Temple's bound by hand for the lowest S level of charges −1, −1, +3 with masses 3, 2, 20

Particles 1, 2 and 3 have charges −1, −1, +3 and masses 3, 2, 20, and move in continuous space. With ħ = 1,
H = p₁²/6 + p₂²/4 + p₃²/40 − 3/r₁ − 3/r₂ + 1/r₁₂,
where r₁ and r₂ are measured from particle 3 and p₃ = −p₁ − p₂.
The S sector has L = 0 and even parity. Its continuum starts at E∞ = −11.73913043…, the 1s energy of the pair (1, 3), whose reduced mass is about 2.609. Enclose its lowest level E₁ with a single exponential, relative to the binding energy B = E∞ − E₁.

Bounds are rounded outwards (lower ones down, upper ones up). Gaps and the final percentages come from the printed numbers.

Removing the recoil. Particle 3's kinetic energy and a share of particle 1's attraction form a hydrogenic problem, so p₃²/40 − 0.391/r₁ ≥ −20 × 0.391²/2. That leaves an atom with a fixed centre:
H ≥ H′ = p₁²/6 + p₂²/4 − 2.609/r₁ − 3/r₂ + 1/r₁₂ − 1.52881

The next level. Removing the positive term 1/r₁₂ lowers the first levels to −20.739… (1s1s), −13.989… (1s2s) and −13.081… (2s1s). On 1s1s and 1s2s, r₁₂ has the matrix D ≈ [0.3243, −0.08046; −0.08046, 1.022], and by Cauchy–Schwarz 1/r₁₂ is at least the operator that is D⁻¹ on them and 0 elsewhere (Bazley's projection). Adding D⁻¹ to their energies gives [−17.594, 0.248; 0.248, −12.991], with eigenvalues −17.607 and −12.978. 2s1s and the higher states stay put, so, rounding down, E₂ ≥ −13.09. With no level in between, (H − E₁)(H + 13.09) ≥ 0, which is Temple's E₁ ≥ ⟨H⟩ − σ²/(−13.09 − ⟨H⟩) for a state with ⟨H⟩ < −13.09 and variance σ².

An uncorrelated function. Take φ = exp(−7.6r₁ − 5r₂), with θᵢ the angle at particle i:
Hφ/φ ≈ −17.9457 − 13/(150r₁) − 0.25/r₂ + 1/r₁₂ − 1.9 cos θ₃.
Here ⟨1/r₁⟩ = 7.6, ⟨1/r₂⟩ = 5, ⟨1/r₁₂⟩ ≈ 3.73774 and ⟨cos θ₃⟩ = 0, so ⟨H⟩ ≈ −17.9457 − 0.6587 − 1.2500 + 3.7377 = −16.1167, which rounds up to −16.116. Also ⟨1/r₁₂²⟩ ≈ 24.0468, ⟨1/r₁²⟩ = 115.52, ⟨1/(r₁r₁₂)⟩ = 127072/3969, ⟨1/r₂²⟩ = 50, ⟨1/(r₂r₁₂)⟩ = 95950/3969, ⟨cos² θ₃⟩ = 1/3 and ⟨cos θ₃/r₁₂⟩ ≈ 0.721864. The covariances of 1/r₁, 1/r₂, 1/r₁₂ and cos θ₃ are
[57.760, 0, 3.6093, 0; 0, 25.000, 5.4862, 0; 3.6093, 5.4862, 10.076, 0.72186; 0, 0, 0.72186, 0.33333].
Weighted by the coefficients in Hφ/φ, the diagonal gives 0.434 + 1.563 + 10.076 + 1.203 and the cross terms −6.112, so σ² ≈ 7.164. Subtracting 7.164/3.026 gives −18.484 ≤ E₁ ≤ −16.116.

A correlated function. Take φ = exp(−7.8r₁ − 5.2r₂ + 0.55r₁₂):
Hφ/φ ≈ −19.2230 − 0.01/r₁ − 0.14/r₂ + 13/(24r₁₂) + 1.43 cos θ₁ + 1.43 cos θ₂ − 2.028 cos θ₃.
Here ⟨1/r₁⟩ ≈ 7.518, ⟨1/r₂⟩ ≈ 4.776, ⟨1/r₁₂⟩ ≈ 3.456, ⟨cos θ₁⟩ ≈ 0.5136, ⟨cos θ₂⟩ ≈ 0.7705 and ⟨cos θ₃⟩ ≈ −0.05433, so ⟨H⟩ ≈ −19.2230 − 0.0752 − 0.6686 + 1.8720 + 0.7344 + 1.1018 + 0.1102 = −16.1484, which rounds up to −16.148. The covariances of 1/r₁, 1/r₂, 1/r₁₂, cos θ₁, cos θ₂ and cos θ₃ are
[57.66, −0.3615, 3.418, −1.045, 0.6572, 0.1106; −0.3615, 23.59, 5.126, 0.6572, −0.7028, 0.04956; 3.418, 5.126, 8.358, −0.2300, −0.3450, 0.6572; −1.045, 0.6572, −0.2300, 0.2425, −0.04423, −0.2010; 0.6572, −0.7028, −0.3450, −0.04423, 0.1189, −0.09011; 0.1106, 0.04956, 0.6572, −0.2010, −0.09011, 0.3283].
Weighted by the coefficients in Hφ/φ, the diagonal gives 0.006 + 0.46 + 2.45 + 0.50 + 0.24 + 1.35 and the cross terms −1.58, so σ² ≈ 3.43. Subtracting 3.43/3.058 gives −17.270 ≤ E₁ ≤ −16.148.

For scale, a separate calculation with 91 Hylleraas terms gives −16.254814 ≤ E₁ ≤ −16.254760, whose upper end gives B ≈ 4.52. These are several choices of exp(−αr₁ − βr₂ + γr₁₂), some tuned on a coarse grid:
choice | α, β, γ | E₁ ≤ | σ² | E₁ ≥ | gap/B
hydrogenic | 7.8260…, 60/11, 0 | −15.928 | 9.63 | −19.33 | 0.75
tuned for ⟨H⟩ at γ = 0 | 7.4, 4.6, 0 | −16.178 | 8.068 | −18.791 | 0.58
tuned for Temple at γ = 0 | 7.6, 5, 0 | −16.116 | 7.164 | −18.484 | 0.52
tuned for ⟨H⟩ | 7.6, 4.8, 0.3 | −16.191 | 4.53 | −17.652 | 0.32
tuned for Temple | 7.8, 5.2, 0.55 | −16.148 | 3.43 | −17.270 | 0.25
exact cusps | 7.8260…, 60/11, 1.2 | −15.956 | 7.8472 | −18.695 | 0.61

One more term, ψ = (1 + t f) exp(−7.8r₁ − 5.2r₂ + 0.55r₁₂), with t chosen for the lower bound:
f | t | E₁ ≤ | σ² | E₁ ≥ | gap/B
r₁₂² | −0.38 | −16.115 | 2.92 | −17.081 | 0.21
r₁r₂ cos θ₃ | 1.4 | −16.210 | 1.764 | −16.776 | 0.13
(r₁ − r₂)² | 0.2 | −16.161 | 3.20 | −17.204 | 0.23
r₂² | 1.1 | −16.129 | 3.03 | −17.127 | 0.22
The table leaves out f = r₁₂, r₁r₂, r₁, r₂ and (r₁₂ − r₂), each of which removes under 3% of the lower bound's error. For f = r₁r₂ cos θ₃, in Lehmann's form, E₁ ≥ −13.09 + ‖(H + 13.09)ψ‖²/⟨ψ|H + 13.09|ψ⟩ ≈ −13.09 − (12.78 − 1.848t + 0.6146t²)/(3.058 + 0.07148t − 0.03327t²), which at t = 1.4 is at least −16.776.

Measured from −16.254760, that function's upper bound is 0.99% of B higher and its lower bound 12% lower, against 99% without repulsion. Bazley's small matrix itself gives E₁ ≥ −17.61, which is 30% lower.